Ground-state bootstrap of a ring of quartic oscillators

On the whole of ℝ⁴, with ħ = 1, H = ½(p_x² + p_y² + p_z² + p_w²) + V and
  V = 0.5(x² + y² + z² + w²) + 0.1(x⁴ + y⁴ + z⁴ + w⁴) + [(x − w)² + (x − y)² + (y − z)² + (z − w)²].
Bound the ground energy E₀ on both sides.

Bounds, including derived ones, are rounded outwards (lower ones down, upper ones up). Widths and growth factors come from the printed numbers, and keep two significant digits.

Expanded, V = 0.1x⁴ + 0.1y⁴ + 0.1z⁴ + 0.1w⁴ + 2.5x² − 2xy − 2xw + 2.5y² − 2yz + 2.5z² − 2zw + 2.5w². The ground state is invariant under (x, y, z, w) → (−x, −y, −z, −w), (y, w) → (w, y), (x, z) → (z, x) and (x, y, z, w) → (y, x, w, z). The partial derivatives of V are
  V_x = 0.4x³ + 5x − 2y − 2w
  V_y = 0.4y³ − 2x + 5y − 2z
  V_z = 0.4z³ − 2y + 5z − 2w
  V_w = 0.4w³ − 2x − 2z + 5w
Stationarity, ⟨[H, O]⟩ = 0, gives
  O = xp_x: ⟨p_x²⟩ = 0.4⟨x⁴⟩ + 5⟨x²⟩ − 2⟨xy⟩ − 2⟨xw⟩
So E₀ = ⟨ε⟩, with ε = 0.3x⁴ + 0.3y⁴ + 0.3z⁴ + 0.3w⁴ + 5x² − 4xy − 4xw + 5y² − 4yz + 5z² − 4zw + 5w².

Every state has ⟨O†O⟩ ≥ 0, and the ground state also has ⟨O†[H, O]⟩ ≥ 0, as O cannot lower its energy. For O = ∂_x + W, with a polynomial W, these are ⟨P⟩ ≥ 0 and ⟨N⟩ ≥ 0, where
  P = xV_x + W² − W_x, N = ½V_xx − 2WV_x + 0.5|∇W|², and likewise in the other variables.

From below:
  O = ∂_x + 2.15x − 0.491y − 0.112z − 0.491w: P₁ = 0.4x⁴ + 9.6225x² − 4.1113xy − 0.4816xz − 4.1113xw + 0.241081y² + 0.109984yz + 0.482162yw + 0.012544z² + 0.109984zw + 0.241081w² − 2.15
  O = ∂_y − 0.491x + 2.15y − 0.491z − 0.112w: P₂ = 0.4y⁴ + 0.241081x² − 4.1113xy + 0.482162xz + 0.109984xw + 9.6225y² − 4.1113yz − 0.4816yw + 0.241081z² + 0.109984zw + 0.012544w² − 2.15
  O = ∂_z − 0.112x − 0.491y + 2.15z − 0.491w: P₃ = 0.4z⁴ + 0.012544x² + 0.109984xy − 0.4816xz + 0.109984xw + 0.241081y² − 4.1113yz + 0.482162yw + 9.6225z² − 4.1113zw + 0.241081w² − 2.15
  O = ∂_w − 0.491x − 0.112y − 0.491z + 2.15w: P₄ = 0.4w⁴ + 0.241081x² + 0.109984xy + 0.482162xz − 4.1113xw + 0.012544y² + 0.109984yz − 0.4816yw + 0.241081z² − 4.1113zw + 9.6225w² − 2.15
  ε − 0.5P₁ − 0.5P₂ − 0.5P₃ − 0.5P₄ = 0.1x⁴ + 0.1y⁴ + 0.1z⁴ + 0.1w⁴ − 0.058603x² + 0.001316xy − 0.000562xz + 0.001316xw − 0.058603y² + 0.001316yz − 0.000562yw − 0.058603z² + 0.001316zw − 0.058603w² + 4.3
This is 4.262 plus a sum of squares, whose exact Gram matrix has size 11.
Hence E₀ ≥ 4.262.

From above:
  O = ∂_x + 2.3x: N₅ = −1.84x⁴ − 22.4x² + 9.2xy + 9.2xw + 5.145
  O = ∂_y + 2.3y: N₆ = −1.84y⁴ + 9.2xy − 22.4y² + 9.2yz + 5.145
  O = ∂_z + 2.3z: N₇ = −1.84z⁴ + 9.2yz − 22.4z² + 9.2zw + 5.145
  O = ∂_w + 2.3w: N₈ = −1.84w⁴ + 9.2xw + 9.2zw − 22.4w² + 5.145
  −ε − 0.22N₅ − 0.22N₆ − 0.22N₇ − 0.22N₈ = 0.1048x⁴ + 0.1048y⁴ + 0.1048z⁴ + 0.1048w⁴ − 0.072x² − 0.048xy − 0.048xw − 0.072y² − 0.048yz − 0.072z² − 0.048zw − 0.072w² − 4.5276
This is −4.67 plus a sum of squares, whose exact Gram matrix has size 9.
Hence E₀ ≤ 4.67.

Give weight 1 to x, y, z and w and weight 2 to each momentum. Both conditions, for all O up to a total weight, and stationarity, for products of two such O, form a semidefinite program in the moments. Its least and greatest ⟨H⟩ bound E₀, and its duals are checked exactly. The width between the bounds is relative to the zero-point energy, E₀ − min V ≈ 4.32.

constraints | free moments | lower | upper | width | seconds
⟨V⟩ with position moments only | 11 | 0 | none | — | 0.05
weight 2, without ⟨O†[H, O]⟩ ≥ 0 | 11 | 4.266 | none | — | 0.08
weight 2 (19 operators) | 11 | 4.266 | 4.387 | 0.028 | 0.1
weight 3 (55 operators) | 32 | 4.321573 | 4.32236 | 1.8×10⁻⁴ | 0.5
weight 4 (140 operators) | 77 | 4.32159038 | 4.32159071 | 7.6×10⁻⁸ | 2

Trial states give E₀ ≤ 4.531 (Hartree product) and E₀ ≤ 4.32159040 (15 oscillator states a variable). The bootstrap's upper bound passes the first at weight 2.

With constraints left out at weight 3, each bound's distance from the opposite end of the best interval, [4.32159038, 4.32159040], grows by the factor in brackets:

restriction | lower | upper
momenta appear in no product | 4.32136 (×13) | 4.350 (×37)
no O above weight 2 mixes variables | 4.32113 (×26) | 4.3237 (×2.7)
no O above weight 2 mixes three variables | 4.321572 (×1.1) | 4.32237 (×1.0)
⟨O†O⟩ only without momenta | 3.12 (×69000) | 4.353 (×41)
⟨O†[H, O]⟩ ≥ 0 only to weight 2, stationarity kept | 4.266 (×3200) | 4.387 (×85)

The same constraints bound other means. The further columns are uncertified.

mean of | certified at weight 3 | a loose optimum at weight 2, without ⟨O†[H, O]⟩ ≥ 0 | Hartree product state
x² | [0.25865, 0.25896] | 0.2708 | 0.22
xy | [0.06822, 0.06849] | 0.077 | 0 within 10⁻⁴
yw | [0.04166, 0.04191] | 0.050 | 0 within 10⁻⁴
x⁴ | [0.1983, 0.2007] | 0.07331 | 0.14
p_x² | [1.10022, 1.10062] | 1.07 | 1.15

The loose optimum has ⟨x⁴⟩/⟨x²⟩² = 1.00, as if |x| took a single value, while the true ratio is in [2.957, 3.001]. The variance of x is at least 0.258, so the dipole sum rule makes its polarizability at least 4 × 0.258² ≥ 0.266. The harmonic approximation min V + ½Σω, with min V ≈ 0 and ω ≈ 1, 2.236, 2.236, 3, gives 4.236, which is provably too low.